4 to 17 fermions held together by a power-law potential in two dimensions

N identical fermions move in the two-dimensional continuum at zero total momentum, with H = Σpᵢ²/2m + Σv(rᵢⱼ) over all pairs and v(r) = r⁴. Units are ħ = m = 1. They have two spin states. Bound the bottom E of the spectrum when these hold 2 + 2, 10 + 1 or 15 + 2 particles.

Bounds are rounded outwards (lower ones down, upper ones up), with each boson energy in the summary rounded up; error margins can move even an exact value by one in its last digit. Gaps come from the printed numbers.

Pairs. At zero total momentum H is the sum over pairs of ap² + v with a = 2/N (Hall–Post), so an even pair is above that operator's lowest even level, and an odd pair above its lowest odd one. Even pairs outnumber odd ones by at most Σ(column − row) over the Young diagram whose columns are the spin populations.
Stars. H is also half the sum, over each choice of a central particle, of the others moving independently around it in ap² + v with a = 1/(N − 1) (Lévy-Leblond). They must fill its levels by Pauli's rule. Let Fₙ be the sum of the lowest n states; labels such as 1p count the levels within a partial wave. A spin state with n particles then contributes [(N − n)Fₙ + nFₙ₋₁]/2.
Upper bounds come from determinants of oscillator orbitals, the lowest being exp(−r²/2s), filled in the order x, y, xx, xy, …. With Q quanta, their internal kinetic energy is (Q + (N − 1))/2s, and their potential energy is a sum of Talmi integrals Iₖ, the means of v in the densities r²ᵏ exp(−r²/2s). As v is convex in r², any tangent α + λr² lies below it, and that solvable problem bounds E from the same side (envelope theory).

N = 2 + 2. At a = 1/2 the even and odd levels are at least 1.477 and 3.398. The diagram gives 0, so at least 3 of the 6 pairs are odd, and E ≥ 3 × 1.477 + 3 × 3.398 ≥ 14.62. At a = 1/3 the lowest states are at or above 1.127 (1s) and 2.593 (1p ×2), so E ≥ 2 F₂ + 2 F₁ = 2 × 3.720 + 2 × 1.127 ≥ 9.69. The determinant has Q = 2 and ⟨H⟩ = 2.5/s + (11/4)I₀ + (5/2)I₁ + (3/4)I₂. At s = 0.22, I₀, I₁, … ≈ 0.38720, 1.1616, 2.3232, so ⟨H⟩ ≈ 11.364 + 5.711 and E ≤ 17.08. The tangent at r = 0.942 has α ≈ −0.7874 and λ ≈ 1.775, so E ≥ 6α + 5√(8λ) ≥ 14.11.

N = 10 + 1. At a = 2/11 the even and odd levels are at least 0.752 and 1.731. The diagram gives −44, so on average at least 49.5 of the 55 pairs are odd, and E ≥ 5.5 × 0.752 + 49.5 × 1.731 ≥ 89.82. At a = 1/10 the lowest states are at or above 0.505 (1s), 1.162 (1p ×2), 1.923 (1d ×2), 2.053 (2s), 2.766 (1f ×2) and 2.975 (2p ×2), so E ≥ 0.5 F₁₀ + 5 F₉ + 5 F₁ = 0.5 × 20.210 + 5 × 17.235 + 5 × 0.505 ≥ 98.80. The determinant has Q = 20 and ⟨H⟩ = 15/s + 4I₀ + 48I₁ − 53I₂ + 86I₃ − 60I₄ + 30I₅. At s = 0.131, I₀, I₁, … ≈ 0.137288, 0.411864, 0.823728, 1.37288, 2.05932, 2.88305, so ⟨H⟩ ≈ 114.504 + 57.661 and E ≤ 172.17. The tangent at r = 0.968 has α ≈ −0.8780 and λ ≈ 1.874, so E ≥ 55α + 30√(22λ) ≥ 144.33.

N = 15 + 2. At a = 2/17 the even and odd levels are at least 0.562 and 1.295. The diagram gives −104, so at least 120 of the 136 pairs are odd, and E ≥ 16 × 0.562 + 120 × 1.295 ≥ 164.3. At a = 1/16 the lowest states are at or above 0.369 (1s), 0.849 (1p ×2), 1.406 (1d ×2), 1.500 (2s), 2.022 (1f ×2), 2.175 (2p ×2), 2.689 (1g ×2), 2.883 (2d ×2) and 2.950 (3s), so E ≥ F₁₅ + 7.5 F₁₄ + 7.5 F₂ + F₁ = 1 × 28.867 + 7.5 × 25.917 + 7.5 × 1.218 + 1 × 0.369 ≥ 232.7. The determinant has Q = 41 and ⟨H⟩ ≈ 28.5/s + 11904 s². At s = 0.106, ⟨H⟩ ≈ 268.9 + 133.8 and E ≤ 402.7. The tangent at r = 0.954 has α ≈ −0.8283 and λ ≈ 1.820, so E ≥ 136α + 57√(34λ) ≥ 335.7.

Summary. The first bound puts every pair in the even level. The gap is between the best lower bound and the upper one, relative to the trial state's kinetic energy.
N | no Pauli rule | parity | stars | envelope | upper bound | gap
2 + 2 | 8.86 | 14.62 | 9.69 | 14.11 | 17.08 | 22% (parity)
10 + 1 | 41.36 | 89.82 | 98.80 | 144.33 | 172.17 | 24% (envelope)
15 + 2 | 76.4 | 164.3 | 232.7 | 335.7 | 402.7 | 25% (envelope)
Subtracting the energy of a Gaussian state of as many bosons proves that antisymmetry costs at least 14.62 − 9.01 = 5.61 for N = 4, 144.33 − 42.04 = 102.29 for N = 11 and 335.7 − 77.8 = 257.9 for N = 17.